H₈⁷⁺ as a cube: a two-sided bound from Temple's inequality, with the next level bounded by Sturmians

An electron moves around these fixed nuclei, with positions (x, y, z) in bohr:
  1: charge 1 at (0.8, 0.8, 0.8)
  2: charge 1 at (−0.8, 0.8, 0.8)
  3: charge 1 at (−0.8, −0.8, 0.8)
  4: charge 1 at (0.8, −0.8, 0.8)
  5: charge 1 at (0.8, 0.8, −0.8)
  6: charge 1 at (−0.8, 0.8, −0.8)
  7: charge 1 at (−0.8, −0.8, −0.8)
  8: charge 1 at (0.8, −0.8, −0.8)
E is the ground-state energy. In atomic units, without the constant repulsion between the nuclei, H = −∇²/2 + V, where V is the sum over the nuclei of −(charge)/(distance from the nucleus). Write Δ for ∇².
A variational calculation with many Gaussians gives E ≈ −4.7931 (computed). It guides the search, but the proof does not rely on it. The task is to bound E from both sides, without a basis set. Proved bounds are rounded outwards at each step, and the window comes from the printed bounds.

Let E₁ be the next level among states that are even in x, y and z, as the lowest one is. On these states (H − E)(H − E₁) ≥ 0, as no level lies between. For a trial state with mean ⟨H⟩ < E₁ and variance σ² = ⟨H²⟩ − ⟨H⟩², that gives
  ⟨H⟩ − σ²/(E₁ − ⟨H⟩) ≤ E ≤ ⟨H⟩ (Temple's inequality).
E₁ may be replaced by a proved lower bound that is still above ⟨H⟩, but not by a variational estimate, which is too high. So first bound E₁ from below.

Let T = (k² − ∇²)/2. By the Birman–Schwinger principle, H has as many levels below −k²/2 as −kT⁻¹V has eigenvalues above k. For one nucleus of charge Z, that operator's eigenvalues are Z/n, and its eigenfunctions are the Sturmians of shell n, which are hydrogen-like orbitals that all have the exponent k. Keep the shells n ≤ N on each nucleus, and raise its other eigenvalues to Z/(N + 1). In the inner product ⟨f|T|g⟩, that gives
  −kT⁻¹V ≤ C + F,
where the number C is the sum of Z/(N + 1) over the nuclei, and F is the sum of Z(1/n − 1/(N + 1)) times the projection on each shell that is kept. F has finite rank, so its eigenvalues are those of a small matrix of the Sturmians' overlaps. These are polynomials times exponentials, such as (1 + kR) exp(−kR) for two 1s Sturmians a distance R apart. If C plus F's second largest eigenvalue on these states is at most k, then E₁ ≥ −k²/2. Here are the smallest such k, rounded up, as shells are added:
  N | size of the matrix | C | k | F's two largest eigenvalues | −k²/2, rounded down
  1 | 1 | 4.000 | 4.01 | 0.520 and no other | −8.05
  2 | 5 | 2.667 | 3 | 0.876, 0.332 | −4.50
  3 | 14 | 2.000 | 2.51 | 1.616, 0.501 | −3.16
At k = 2.51, the condition was verified in interval arithmetic, which proves E₁ ≥ −3.16.

Terms that are alike share a coefficient, and are written as sums:
  Σ is over all the nuclei
  Σ_K is over the pairs (1, 2), (1, 4), (1, 5), (2, 3), (2, 6), (3, 4), (3, 7), (4, 8), (5, 6), (5, 8), (6, 7) and (7, 8), 1.6 apart
  Σ_L is over the pairs (1, 3), (1, 6), (1, 8), (2, 4), (2, 5), (2, 7), (3, 6), (3, 8), (4, 5), (4, 7), (5, 7) and (6, 8), 2.3 apart
  Σ_M is over the pairs (1, 7), (2, 8), (3, 5) and (4, 6), 2.8 apart
Inside a sum, a is the electron's distance from the first nucleus and b from the second. So |∇a| = 1 and Δa = 2/a, and c = ∇a·∇b is the cosine of the angle between the directions to the two nuclei. Also r² = x² + y² + z².

Now take ψ = P, with P a combination of Slater-like functions, so that Hψ = VP − ΔP/2. The variance is the mean square of Hψ/ψ − ⟨H⟩, the deviation of the local energy. The tables of regions show where that is large, but do not steer the search. Each round scans a fixed list of functions, with exponents and constants sized from the variational calculation, skipping any that are nearly combinations of those in use. Of the candidates that do not raise ⟨H⟩ too far, it keeps the one that gives the least σ². The others shown are sampled afterwards, favouring a low σ² or ⟨H⟩ but leaving out near-ties with the one kept. These rounds are only computed, and the last state is then treated rigorously.

Using the computed E, draw an exponent at random near 0.9√(−2E), and round it. Start with equal orbitals on all the nuclei, P = Σ(exp(−3a)).
Then ⟨H⟩ ≈ −3.353 and σ² ≈ 28. Temple's correction is about 28/0.19 ≈ 150.

Round 1. The variance comes from these regions:
  region | probability | share of σ² | mean deviation there
  within 0.5 of a nucleus | 48% | 87% | 3
  elsewhere | 52% | 13% | −2.5
Some of the candidates have these Laplacians:
  f = Σ_L((a + b)² exp(−1.5a − 1.5b)), Δf = Σ_L((4(a + b)/a − 3(a + b)²/a + 4(a + b)/b − 3(a + b)²/b + 4(1 + c) − 12(1 + c)(a + b) + 4.5(1 + c)(a + b)²) exp(−1.5a − 1.5b)).
  f = Σ_M((a + b) exp(−1.5a − 1.5b)), Δf = Σ_M((2/a + 2/b − 12 − 3a/b − 3b/a + 4.5a + 4.5b − 6c + 4.5ac + 4.5bc) exp(−1.5a − 1.5b)).
  f = exp(−4√(1 + r²)), Δf = (16r²/(1 + r²) + 4r²/((1 + r²)√(1 + r²)) − 12/√(1 + r²)) exp(−4√(1 + r²)).
  f = Σ_L((a + b) exp(−1.5a − 1.5b)), Δf = Σ_L((2/a + 2/b − 12 − 3a/b − 3b/a + 4.5a + 4.5b − 6c + 4.5ac + 4.5bc) exp(−1.5a − 1.5b)).
  f = Σ_L(exp(−2.4a − 0.6b) + exp(−0.6a − 2.4b)), Δf = Σ_L((−4.8/a − 1.2/b + 0.36(17 + 8c)) exp(−2.4a − 0.6b) + (−1.2/a − 4.8/b + 0.36(17 + 8c)) exp(−0.6a − 2.4b)).
  f = Σ_M((a − b)² exp(−1.5a − 1.5b)), Δf = Σ_M((4(a − b)/a − 3(a − b)²/a − 4(a − b)/b − 3(a − b)²/b + 4(1 − c) + 4.5(1 + c)(a − b)²) exp(−1.5a − 1.5b)).
With the coefficients that minimize σ² for each of the 75 candidates, the results include:
  function | its coefficient | ⟨H⟩ | σ²
  Σ_L((a + b)² exp(−1.5a − 1.5b)) | 2.6 | −4.7441 | 0.123
  Σ_M((a + b) exp(−1.5a − 1.5b)) | 46 | −4.7709 | 0.0694
  exp(−4√(1 + r²)) | 560 | −3.7305 | 4.27
  Σ_L((a + b) exp(−1.5a − 1.5b)) | 17 | −4.7904 | 0.0115
  Σ_L(exp(−2.4a − 0.6b) + exp(−0.6a − 2.4b)) | −1.8 | −4.7511 | 0.429
  Σ_M((a − b)² exp(−1.5a − 1.5b)) | −14 | −4.0538 | 4.78
Keep Σ_L((a + b) exp(−1.5a − 1.5b)). Rounded, P = Σ(exp(−3a)) + 17 Σ_L((a + b) exp(−1.5a − 1.5b)).
Then ⟨H⟩ ≈ −4.7904 and σ² ≈ 0.012. Temple's correction is about 0.012/1.6 ≈ 0.0075.

Round 2. The variance comes from these regions:
  region | probability | share of σ² | mean deviation there
  within 0.5 of a nucleus | 16% | 17% | −0.09
  elsewhere | 84% | 83% | 0.02
Some of the candidates have these Laplacians:
  f = Σ_M(exp(−3a − 1.5b) + exp(−1.5a − 3b)), Δf = Σ_M((−6/a − 3/b + 11.25 + 9c) exp(−3a − 1.5b) + (−3/a − 6/b + 11.25 + 9c) exp(−1.5a − 3b)).
  f = Σ_L(exp(−1.5a − 1.5b)/(a + b)), Δf = Σ_L((−3/(a(a + b)) − 3/(b(a + b)) + 4.5(1 + c)/(a + b) − 2/(a(a + b)²) − 2/(b(a + b)²) + 6(1 + c)/(a + b)² + 4(1 + c)/(a + b)³) exp(−1.5a − 1.5b)).
  f = Σ_M(exp(−1.5a − 1.5b)), Δf = Σ_M((−3/a − 3/b + 4.5 + 4.5c) exp(−1.5a − 1.5b)).
  f = Σ_K(b² exp(−3a) + a² exp(−3b)), Δf = Σ_K((6 − 6b²/a + 9b² − 12bc) exp(−3a) + (6 − 6a²/b + 9a² − 12ac) exp(−3b)).
  f = r² exp(−3√(3 + r²)), Δf = (6 + 9r⁴/(3 + r²) + 3r⁴/((3 + r²)√(3 + r²)) − 21r²/√(3 + r²)) exp(−3√(3 + r²)).
With the coefficients that minimize σ² for each of the 74 candidates, the results include:
  function | its coefficient | ⟨H⟩ | σ²
  Σ_M(exp(−3a − 1.5b) + exp(−1.5a − 3b)) | 27 | −4.7912 | 0.0100
  Σ_L(exp(−2.4a − 0.6b) + exp(−0.6a − 2.4b)) | 26 | −4.7909 | 0.00968
  Σ_L(exp(−1.5a − 1.5b)/(a + b)) | 5.8 | −4.7909 | 0.0109
  Σ_M(exp(−1.5a − 1.5b)) | 22 | −4.7918 | 0.00747
  Σ_K(b² exp(−3a) + a² exp(−3b)) | −0.026 | −4.7906 | 0.0112
  r² exp(−3√(3 + r²)) | −130 | −4.7920 | 0.00634
Keep r² exp(−3√(3 + r²)). Rounded, P = Σ(exp(−3a)) + 20 Σ_L((a + b) exp(−1.5a − 1.5b)) − 130r² exp(−3√(3 + r²)).
Then ⟨H⟩ ≈ −4.7919 and σ² ≈ 0.0064. Temple's correction is about 0.0064/1.6 ≈ 0.0040.

Round 3. The variance comes from these regions:
  region | probability | share of σ² | mean deviation there
  within 0.5 of a nucleus | 16% | 28% | −0.09
  elsewhere | 84% | 72% | 0.02
Some of the candidates have these Laplacians:
  f = Σ(exp(−3a)/(3 + a)), Δf = Σ((−6/(a(3 + a)) + 9/(3 + a) − 2/(a(3 + a)²) + 6/(3 + a)² + 2/(3 + a)³) exp(−3a)).
  f = Σ_K((a − b)² exp(−1.5a − 1.5b)), Δf = Σ_K((4(a − b)/a − 3(a − b)²/a − 4(a − b)/b − 3(a − b)²/b + 4(1 − c) + 4.5(1 + c)(a − b)²) exp(−1.5a − 1.5b)).
  f = Σ(a² exp(−4a)), Δf = Σ((6 − 24a + 16a²) exp(−4a)).
  f = Σ_K((a + b) exp(−1.5a − 1.5b)), Δf = Σ_K((2/a + 2/b − 12 − 3a/b − 3b/a + 4.5a + 4.5b − 6c + 4.5ac + 4.5bc) exp(−1.5a − 1.5b)).
  f = Σ_M(exp(−2a − 2b)), Δf = Σ_M((−4/a − 4/b + 8 + 8c) exp(−2a − 2b)).
With the coefficients that minimize σ² for each of the 71 candidates, the results include:
  function | its coefficient | ⟨H⟩ | σ²
  Σ(exp(−3a)/(3 + a)) | −2.2 | −4.79267 | 0.00293
  Σ_K((a − b)² exp(−1.5a − 1.5b)) | −7.9 | −4.79234 | 0.00458
  exp(−4√(1 + r²)) | −13 | −4.79192 | 0.00617
  Σ(a² exp(−4a)) | 1.6 | −4.79225 | 0.00573
  Σ_K((a + b) exp(−1.5a − 1.5b)) | 5.3 | −4.79278 | 0.00226
  Σ_M(exp(−2a − 2b)) | no gain (meaning under about 1%)
Keep Σ_K((a + b) exp(−1.5a − 1.5b)). Rounded, P = Σ(exp(−3a)) + 21 Σ_L((a + b) exp(−1.5a − 1.5b)) − 340r² exp(−3√(3 + r²)) + 5 Σ_K((a + b) exp(−1.5a − 1.5b)).
Then ⟨H⟩ ≈ −4.7927 and σ² ≈ 0.0023. Temple's correction is about 0.0023/1.6 ≈ 0.0014.
One more round finds a smaller σ², but it is below the search's preset floor on σ², so that state is not kept, and the search stops.

For the last state kept, integration with interval arithmetic on boxes, with separate bounds at the nuclei and far away, gives −4.79287 ≤ ⟨H⟩ ≤ −4.79263 and σ² ≤ 0.00233. Temple's correction is at most 0.00233/1.63 ≤ 0.00143, which proves −4.79430 ≤ E ≤ −4.79263, a window of 0.0017.